Casimir bounds for Cr₁₀ as a 10-site fragment of the triangular lattice

All 10 sites are Cr³⁺ (s = 3/2). H = Σ J Sᵢ·Sⱼ over 15 bonds (model values, cm⁻¹):
J = 12 on 3–4, 3–7, 3–8, 4–8, 7–8
J = 6 on 1–2, 1–4, 1–5, 2–5, 4–5, 6–7, 6–9, 6–10, 7–10, 9–10
Bound E₀, the lowest of its 1,048,576 energies, by splitting H into solvable pieces.

Bounds are rounded outwards (lower ones down, upper ones up). Gaps, the slack and its shares come from the printed numbers.

If H is a sum of pieces, E₀ is at least the sum of their lowest eigenvalues. S(A) sums the spins on the sites A, so S(A)² = Σ s(s+1) + 2Σ Sᵢ·Sⱼ. Two such spins of sizes a and b, coupled to c (written a ⊗ b → c), have S(A)·S(B) = [c(c+1) − a(a+1) − b(b+1)]/2. Images are under the 16 symmetries generated by (3 8), (6 10), (1 5) and (1 6)(2 9)(4 7)(5 10).

Minimizing each bond, E₀ ≥ −10×6×(3/2)×(3/2 + 1) − 5×12×(3/2)×(3/2 + 1) = −450. That would need S₄·S(1,3,5,8) = −4×3.75 = −15, below its minimum −10.5.

A star is a site with some of its neighbours. A linear program shares the couplings among stars:
  6 S₄·S(1,3,5,8) ≥ −6×(3/2)×(6 + 1) = −63; likewise S₇·S(3,6,8,10)
  6 S₃·S(4,7,8) ≥ −6×(3/2)×(9/2 + 1) = −49.5; likewise S₈·S(3,4,7)
  3 S₁·S(2,5) ≥ −3×(3/2)×(3 + 1) = −18; likewise S₅·S(1,2), S₆·S(9,10) and S₁₀·S(6,9)
  3 S₂·S(1,5) ≥ −3×(3/2)×(3 + 1) = −18; likewise S₉·S(6,10)
Pairs in several pieces get their full J: 2×3 = 6 on 1–2, 1–5; 2×6 = 12 on 3–4, 3–8 (and pairs equivalent by symmetry). So E₀ ≥ −2×63 − 2×49.5 − 4×18 − 2×18 = −333. No weights do better: ⟨Sᵢ·Sⱼ⟩ = −3 on 1–2, 1–5, 2–5, 3–4, 3–7, 4–8, 6–9, 6–10, 7–8, 9–10; −2.25 on 1–4, 3–8, 4–5, 6–7, 7–10 obeys all such inequalities at this energy. But it makes S(1,2,5)² = 11.25 + 2×(−3×3) = −6.75, below its minimum 0.75.

Adding triangles:
  6 S₄·S(1,3,5,8) ≥ −6×(3/2)×(6 + 1) = −63; likewise S₇·S(3,6,8,10)
  3 S(1,2,5)² ≥ 3×(1/2)×(3/2) = 2.25; likewise S(6,9,10)²
  3 S(3,4,8)² ≥ 3×(1/2)×(3/2) = 2.25; likewise S(3,7,8)²
Pairs in several pieces get their full J: 2×6 = 12 on 3–4, 3–8 (and pairs equivalent by symmetry). Subtract the squares' s(s+1) terms, 36×3.75 = 135. So E₀ ≥ −2×63 + 2×2.25 + 2×2.25 − 135 = −252. Bicliques such as S(1,5)·S(2,4) gain nothing.

S(A)², S(B)² and S(A)·S(B) commute, so mixed pieces are solvable too, bonded or not:
  6 S₄·S(1,3,5,8) + 0.75 S(1,3,5,8)² is least at 3/2 ⊗ 6 → 9/2: 6×(−10.5) + 0.75×42 = −31.5 [2 images]
  −1.5 S(1,5)·S(3,8) + 0.75 S(1,5)² + 0.25 S(3,8)² is least at 3 ⊗ 3 → 6: −1.5×9 + 0.75×12 + 0.25×12 = −1.5 [2 images]
  6 S(3,8)·S(4,7) + 4 S(3,8)² is least at 3 ⊗ 3 → 0: 6×(−12) + 4×12 = −24
  6 S₂·S(1,5) + 1.5 S(1,5)² is least at 3/2 ⊗ 3 → 3/2: 6×(−6) + 1.5×12 = −18 [2 images]
Pairs in several pieces get their full J: 1.5 − 1.5 = 0 on 1–3; 3 + 2×1.5 = 6 on 1–5; 2×6 = 12 on 3–4; 8 + 2×1.5 + 2×0.5 = 12 on 3–8 (and pairs equivalent by symmetry). Subtract the squares' s(s+1) terms, 24×3.75 = 90. So E₀ ≥ −2×31.5 − 2×1.5 − 24 − 2×18 − 90 = −216.

Any state's mean energy bounds E₀ from above. A collinear state with 2, 4, 7, 9 down frustrates 1–5, 3–8, 6–10 and gives −4×27 − 8×13.5 + 2×13.5 + 27 = −162. In a coupled state Sᵢ acts as gᵢS(A) (projection theorem), with g = 1 at first. Joining A to B adds the energy K times the product S(A)·S(B), where K = Σ J gᵢgⱼ over the bonds between them:
  Align S(1,5) to 3: g = 1/2, inner bonds 6×2.25 = 13.5.
  Align S(3,8) to 3: g = 1/2, inner bonds 12×2.25 = 27.
  Align S(6,10) to 3: g = 1/2, inner bonds 6×2.25 = 13.5.
  S(1,5) with S₂, 3 ⊗ 3/2 → 3/2: product (3.75 − 12 − 3.75)/2 = −6, K = 2×6×(1/2) = 6, energy −36; g scales by (12 − 6)/3.75 = 8/5 and −3/5.
  S(1,2,5) with S(3,8), 3/2 ⊗ 3 → 9/2: product (24.75 − 3.75 − 12)/2 = 4.5, K = 0, energy 0; g scales by (3.75 + 4.5)/24.75 = 1/3 and 2/3.
  S(6,10) with S₉, 3 ⊗ 3/2 → 3/2: product (3.75 − 12 − 3.75)/2 = −6, K = 2×6×(1/2) = 6, energy −36; g scales by (12 − 6)/3.75 = 8/5 and −3/5.
  S(1,2,3,5,8) with S₄, 9/2 ⊗ 3/2 → 3: product (12 − 24.75 − 3.75)/2 = −8.25, K = 2×6×(4/15) + 2×12×(1/3) = 11.2, energy −92.4; g scales by (24.75 − 8.25)/12 = 11/8 and −3/8.
  S(1…5,8) with S(6,9,10), 3 ⊗ 3/2 → 9/2: product (24.75 − 12 − 3.75)/2 = 4.5, K = 0, energy 0; g scales by (12 + 4.5)/24.75 = 2/3 and 1/3.
  S(1…6,8,9,10) with S₇, 9/2 ⊗ 3/2 → 3: product (12 − 24.75 − 3.75)/2 = −8.25, K = 2×12×(11/36) + 2×6×(4/15) = 158/15, energy −86.9.
So E₀ ≤ 2×13.5 + 27 − 2×36 − 92.4 − 86.9 = −197.3, with S = 3.

method | certified E₀ | relative gap to −203.41
15 bonds | ≥ −450.00 | 121%
+ 48 stars | ≥ −333.00 | 64%
+ 6 triangles | ≥ −252.00 | 24%
+ 3 bicliques | ≥ −252.00 | 24%
7 pieces as above | ≥ −216.00 | 6.2%
SDP, ⟨O†O⟩ ≥ 0 for O linear in the spins (14 moments, <0.1 s) | ≥ −270.01 | 33%
SDP, O quadratic (209 moments, 0.1 s) | ≥ −207.05 | 1.8%
collinear | ≤ −162.00 | 20%
coupled | ≤ −197.30 | 3.0%
matrix-product state (59 multiplets kept, S = 3, 2 s) | ≤ −203.41 | 0

Uncertified ⟨Sᵢ·Sⱼ⟩, averaged over images, in the matrix-product state (coupled state in brackets): −2.94 (−3.00) on 1–2, −2.31 (−2.20) on 1–4, 2.25 (2.25) on 1–5, −2.74 (−2.64) on 3–4, 2.25 (2.25) on 3–8. The last split's slack, −203.41 + 216 = 12.59, divides among its pieces by how far their means in that state (from unrounded correlations) exceed their minima:
piece | mean | minimum | share with images
6 S(3,8)·S(4,7) + 4 S(3,8)² | −17.74 | −24 | 50%
−1.5 S(1,5)·S(3,8) + 0.75 S(1,5)² + 0.25 S(3,8)² | 0.22 | −1.5 | 27%
6 S₄·S(1,3,5,8) + 0.75 S(1,3,5,8)² | −30.75 | −31.5 | 12%
6 S₂·S(1,5) + 1.5 S(1,5)² | −17.31 | −18 | 11%